Which solvable potential comes closest to a Cornell potential with a Gaussian contact term for strangeonium?

In the continuum in three dimensions, H = −2∇² + V(r), in GeV and GeV⁻¹, for two quarks of mass 0.5, with V(r) = −0.5/r + 0.18r + 0.2e^(−r²). With n radial nodes, bound the levels (n = 0, ℓ = 1), (n = 0, ℓ = 2), (n = 1, ℓ = 1) and (n = 2, ℓ = 0) by pointwise comparison with solvable potentials. Errors, in brackets, are relative to the kinetic energy.

Bounds are rounded outwards (lower ones down, upper ones up). Errors and the gap come from the printed numbers.

Let U be V plus the centrifugal term. If U − W ≥ c everywhere, min–max puts each level above c plus W's level, and U − W ≤ c puts it below. Each c is proved in interval arithmetic, for rounded parameters. Only some of the forms tried are listed. On each side the last is the best, leaving aside any that barely improves on a simpler one. Errors are measured from the middle of the node count's interval.

For n = 0, ℓ = 1, U = −0.5/r + 0.18r + 0.2e^(−r²) + 4/r², and a validated node count gives 1.2330 < E < 1.2331, with a kinetic energy near 0.490.
- The Coulomb form, W = 2[s(s − 1)/r² − b/r], has the level 2[−b²/(2n + 2s)²]. With s = 2 and b = 1.89: W = 4/r² − 3.78/r and U − W ≥ 1.5367, tightest at r ≈ 4.3. Adding 2[−(1.89/4)²] ≈ −0.4465 gives E ≥ 1.090 (29%).
- The Pöschl–Teller form, W = 2[α²s(s − 1)/sinh²(αr) − α²b(b + 1) sech²(αr)], has the level 2[−α²(b − s − 2n)²] if b > s + 2n. With α = 0.12, s = 1.8 and b = 7.9: W = 0.041472/sinh²(0.12r) − 2.024928 sech²(0.12r) and U − W ≥ 2.294, tightest at r ≈ 2.8 and 6.4. Adding 2[−(0.12·6.1)²] ≈ −1.0716 gives E ≥ 1.222 (2.3%).
- From below, the search found no gain from moving s away from 2 in the Coulomb form.
- The oscillator form, W = 2[s(s − 1)/r² + b²r²], has the level 2[b(4n + 2s + 1)]. With s = 2 and b = 0.0993: W = 4/r² + 0.01972098r² and U − W ≤ 0.3071, tightest at r ≈ 5.1. Adding 2[0.0993·5] ≈ 0.9930 gives E ≤ 1.301 (14%).
- The trigonometric Rosen–Morse form, W = 2[s(s − 1)α²/sin²(αr) − bα cot(αr)], has the level 2[−b²/(2n + 2s)² + α²(n + s)²] inside a wall at π/α. With α = 0.22, s = 2.5 and b = 1.91: W = 0.363/sin²(0.22r) − 0.8404 cot(0.22r) and U − W ≤ 0.9369, tightest at r ≈ 2.8 and 6.3. Adding 2[0.55² − (1.91/5)²] ≈ 0.3132 gives E ≤ 1.251 (3.7%).
- From above, the search found no gain from moving s away from 2 in the oscillator form.
The gap is 5.9%. This is how far the two best curves lie from U:
r | 1.8 | 3.1 | 4.6 | 6.5 | 8.7
probability inside r | 2% | 16% | 49% | 84% | 98%
Pöschl–Teller, below | 0.0527 | 0.0014 | 0.0059 | 0.0001 | 0.0352
trigonometric Rosen–Morse, above | 0.0779 | 0.0025 | 0.0080 | 0.0003 | 0.0852

For n = 0, ℓ = 2, U = −0.5/r + 0.18r + 0.2e^(−r²) + 12/r², and a validated node count gives 1.61827 < E < 1.61828, with a kinetic energy near 0.599.
- Coulomb, with s = 3 and b = 3.14: W = 12/r² − 6.28/r and U − W ≥ 2.04, tightest at r ≈ 5.7. Adding 2[−(3.14/6)²] ≈ −0.5478 gives E ≥ 1.492 (21%).
- Pöschl–Teller, with α = 0.091, s = 2.76 and b = 11.9: W = 0.0804515712/sinh²(0.091r) − 2.54243262 sech²(0.091r) and U − W ≥ 2.99637, tightest at r ≈ 4.2 and 7.6. Adding 2[−(0.091·9.14)²] ≈ −1.38358 gives E ≥ 1.6127 (0.93%).
- Oscillator, with s = 3 and b = 0.0872: W = 12/r² + 0.01520768r² and U − W ≤ 0.4511, tightest at r ≈ 6.3. Adding 2[0.0872·7] ≈ 1.2208 gives E ≤ 1.672 (9.0%).
- Trigonometric Rosen–Morse, with α = 0.17, s = 3.71 and b = 3.11: W = 0.58112698/sin²(0.17r) − 1.0574 cot(0.17r) and U − W ≤ 1.18394, tightest at r ≈ 4.0 and 7.7. Adding 2[0.6307² − (3.11/7.42)²] ≈ 0.44421 gives E ≤ 1.6282 (1.7%).

For n = 1, ℓ = 1, U = −0.5/r + 0.18r + 0.2e^(−r²) + 4/r², and a validated node count gives 1.8692 < E < 1.8693, with a kinetic energy near 0.685.
- Coulomb, with s = 2 and b = 3.14: W = 4/r² − 6.28/r and U − W ≥ 2.04, tightest at r ≈ 5.7. Adding 2[−(3.14/6)²] ≈ −0.5478 gives E ≥ 1.492 (55%).
- Pöschl–Teller, with α = 0.094, s = 1.79 and b = 11.9: W = 0.0249899752/sinh²(0.094r) − 2.71282872 sech²(0.094r) and U − W ≥ 3.0111, tightest at r ≈ 9.2. Adding 2[−(0.094·8.11)²] ≈ −1.1623 gives E ≥ 1.848 (3.1%).
- Oscillator, with s = 2 and b = 0.0793: W = 4/r² + 0.01257698r² and U − W ≤ 0.5759, tightest at r ≈ 7.5. Adding 2[0.0793·9] ≈ 1.4274 gives E ≤ 2.004 (20%).
- Trigonometric Rosen–Morse, with α = 0.18, s = 2.67 and b = 2.57: W = 0.28893672/sin²(0.18r) − 0.9252 cot(0.18r) and U − W ≤ 1.2789, tightest at r ≈ 2.5 and 9.2. Adding 2[0.6606² − (2.57/7.34)²] ≈ 0.6276 gives E ≤ 1.907 (5.5%).

For n = 2, ℓ = 0, U = −0.5/r + 0.18r + 0.2e^(−r²), and a validated node count gives 2.1151 < E < 2.1152, with a kinetic energy near 0.772.
- Pöschl–Teller, with α = 0.1, s = 0.83 and b = 11.8: W = −0.002822/sinh²(0.1r) − 3.0208 sech²(0.1r) and U − W ≥ 3.0185, tightest at r ≈ 1.2 and 10. Adding 2[−(0.1·6.97)²] ≈ −0.9716 gives E ≥ 2.046 (9.0%).
- Oscillator, with s = 1 and b = 0.0731: W = 0.01068722r² and U − W ≤ 0.6997, tightest at r ≈ 8.7. Adding 2[0.0731·11] ≈ 1.6082 gives E ≤ 2.308 (25%).
- Trigonometric Rosen–Morse, with α = 0.19, s = 1.72 and b = 1.98: W = 0.08941248/sin²(0.19r) − 0.7524 cot(0.19r) and U − W ≤ 1.3954, tightest at r ≈ 1.5 and 10. Adding 2[0.7068² − (1.98/7.44)²] ≈ 0.8575 gives E ≤ 2.253 (18%).

By these comparisons, the step from (n = 0, ℓ = 2) up to (n = 1, ℓ = 1) is between 0.219 and 0.295, which proves their order.